Free energy of the Ising ferromagnet on the corner-sharing octahedral lattice

The infinite corner-sharing octahedral lattice has sites A, B and C in each cell (x,y,z). The bonds are A–B, A–B(−1,0,0), A–B(0,0,−1), A–B(−1,0,−1), A–C, A–C(0,−1,0), A–C(0,0,−1), A–C(0,−1,−1), B–C, B–C(1,0,0), B–C(0,−1,0), B–C(1,−1,0) and their translates, where a bare letter means cell 0. Each site has a spin + or −, and δᵢⱼ is 1 for equal spins and 0 otherwise. The Boltzmann weight has a factor (6/5)^δᵢⱼ for each bond. Up to a shift of the energy's zero, that is H = −ΣJσᵢσⱼ with βJ = 0.091. Z sums these weights on a box of N sites with free boundaries. Bound p = lim (ln Z)/N, which is −βf per site.

Bounds are rounded outwards (lower ones down, upper ones up). Gaps and percentages come from the printed numbers.

The best product state found is uniform. By Gibbs–Bogoliubov, p is at least any state's entropy plus its mean log weight, here ln 2 + 2 ln(6/5), so p ≥ 1.0577.

Order the sites by z, then y, then x, then letter, and write the weight as a product of one factor W per site, which depends on that site and on a few earlier ones, its shield. Summing over the last site turns its W into a number R(shield), and so on backwards, so each site multiplies Z by between min R and max R. Moving a positive factor from some sites in one W to their translates in another leaves p unchanged, and can make R more even. Each site is numbered 0, and its shield 1, 2, … is the first k of its list, but always includes those before the semicolon, with which it interacts.
A: B(−1,0,0), C(0,−1,0), C(0,0,−1), B(0,0,−1), B(−1,0,−1), C(0,−1,−1); C(1,−1,0), C(−1,0,0), B(0,1,−1), C(1,0,−1), B(−1,1,−1), C(0,1,−1)
B: A, C(1,−1,0), C(0,−1,0); B(−1,0,0), C(1,0,−1), B(1,0,−1), B(0,0,−1), C(1,−1,−1), C(2,−1,0), B(0,1,−1), C(−1,0,0), B(1,1,−1)
C: B, A, B(−1,0,0); C(−1,0,0), B(0,1,−1), B(−1,1,−1), C(0,1,−1), C(0,0,−1), C(0,−1,0), C(1,1,−1), C(1,0,−1), B(1,1,−1)
Shield states are listed up to reversing all spins.

With nothing moved, only the sites that interact with site 0 matter.
A: W = (6/5)^(δ₀₁ + δ₀₂ + δ₀₃ + δ₀₄ + δ₀₅ + δ₀₆), so R(++++++) = 2.986 + 1 = 3.986, R(+++++−) = R(++++−+) = R(+++−++) = R(++−+++) = R(+−++++) = R(+−−−−−) = 2.488 + 1.200 = 3.688, R(+++−−−) = R(++−+−−) = R(++−−+−) = R(++−−−+) = R(+−++−−) = R(+−+−+−) = R(+−+−−+) = R(+−−++−) = R(+−−+−+) = R(+−−−++) = 2×1.728 = 3.456, and otherwise R = 3.514.
B: W = (6/5)^(δ₀₁ + δ₀₂ + δ₀₃), so R(+++) = 216/125 + 1 = 341/125, R(++−) = R(+−+) = R(+−−) = 36/25 + 6/5 = 66/25.
C: W = (6/5)^(δ₀₁ + δ₀₂ + δ₀₃), so R(+++) = 216/125 + 1 = 341/125, R(++−) = R(+−+) = R(+−−) = 36/25 + 6/5 = 66/25.
Hence, rounding outwards, 3.456 × 66/25 × 66/25 ≤ e^(3p) ≤ 3.986 × 341/125 × 341/125, and 1.060 ≤ p ≤ 1.130.

At k = 3, move factors from 3,4 of A to 0,1 of C; 3,5 of A to 0,3 of C; 2,3 of C to 0,1 of A; 1,2 of C to 0,1 of B and 4,5 of A to 1,3 of C.
A: W = (6/5)^(δ₀₁ + δ₀₂ + δ₀₃ + δ₀₄ + δ₀₅ + δ₀₆) · (40/41)^(δ₃₄ + δ₃₅ − δ₄₅) · (45/44)^δ₀₁. The 32 sums run from R(++−+−−) = 1.724 + 1.686 = 3.410 to R(++++++) = 2.979 + 0.976 = 3.955.
B: W = (6/5)^(δ₀₁ + δ₀₂ + δ₀₃) · (45/44)^δ₀₁, so R(+++) = 486/275 + 1 = 761/275, R(++−) = R(+−+) = 81/55 + 6/5 = 147/55, R(+−−) = 27/22 + 36/25 = 1467/550.
C: W = (6/5)^(δ₀₁ + δ₀₂ + δ₀₃) · (41/40)^(δ₀₁ + δ₀₃ − δ₁₃) · (44/45)^(δ₁₂ + δ₂₃), so R(+++) = 1.693 + 0.933 = 2.626, R(++−) = R(+−−) = 1.443 + 1.203 = 2.646, R(+−+) = 1.476 + 1.171 = 2.647.
Hence, rounding outwards, 3.410 × 1467/550 × 2.626 ≤ e^(3p) ≤ 3.955 × 761/275 × 2.647, and 1.057 ≤ p ≤ 1.123.

Next, arbitrary moved factors are optimized for each side separately, the lower one by a local search. The upper bound is then the Markov entropy decomposition, which replaces the entropy per site by that of a site given its shield. Gaps are relative to Δ = p − 1.0578, the gain over uniformly random states, which is 0.0193 at the midpoint of the best bounds.
k | shield states | p ≥ | p ≤ | gap/Δ | time
3 | 40 | 1.060 | 1.103 | 223% | 0.09 s
4 | 48 | 1.063 | 1.095 | 166% | 0.1 s
5 | 64 | 1.063 | 1.094 | 161% | 0.1 s
6 | 96 | 1.066 | 1.094 | 145% | 0.1 s
8 | 384 | 1.072 | 1.084 | 62% | 0.2 s
10 | 1,536 | 1.0745 | 1.0801 | 29% | 0.7 s
12 | 6,144 | 1.0750 | 1.0792 | 22% | 4 s

Adding B(−1,0,0) for B and C(−1,0,0) for C at k = 4 divides the gap by 1.3. The Bethe approximation, 1.0744, lies 3.1% of Δ below the best lower bound. At k = 8, the upper bound is 1.130 with nothing moved, no better with one-site factors, 1.085 with pairs, no better with triples and 1.084 with four-site factors, as with all factors.

The local distribution that attains the k = 12 upper bound has, uncertified, ⟨δᵢⱼ⟩ = 0.568, against 0.500 in the product state. With the weight (6/5)^(δᵢⱼ) changed to w^(δᵢⱼ), w = 12/11 gives p ≤ 0.8714 and w = 33/25 gives p ≤ 1.3091. As p is convex in ln w, with slope 4⟨δᵢⱼ⟩, chords to p ≥ 1.0750 prove 0.534 ≤ ⟨δᵢⱼ⟩ ≤ 0.615, averaged over bonds. For the entropy s = p − 4⟨δᵢⱼ⟩ ln(6/5) that means 0.626 ≤ s ≤ 0.690, out of ln 2 = 0.693.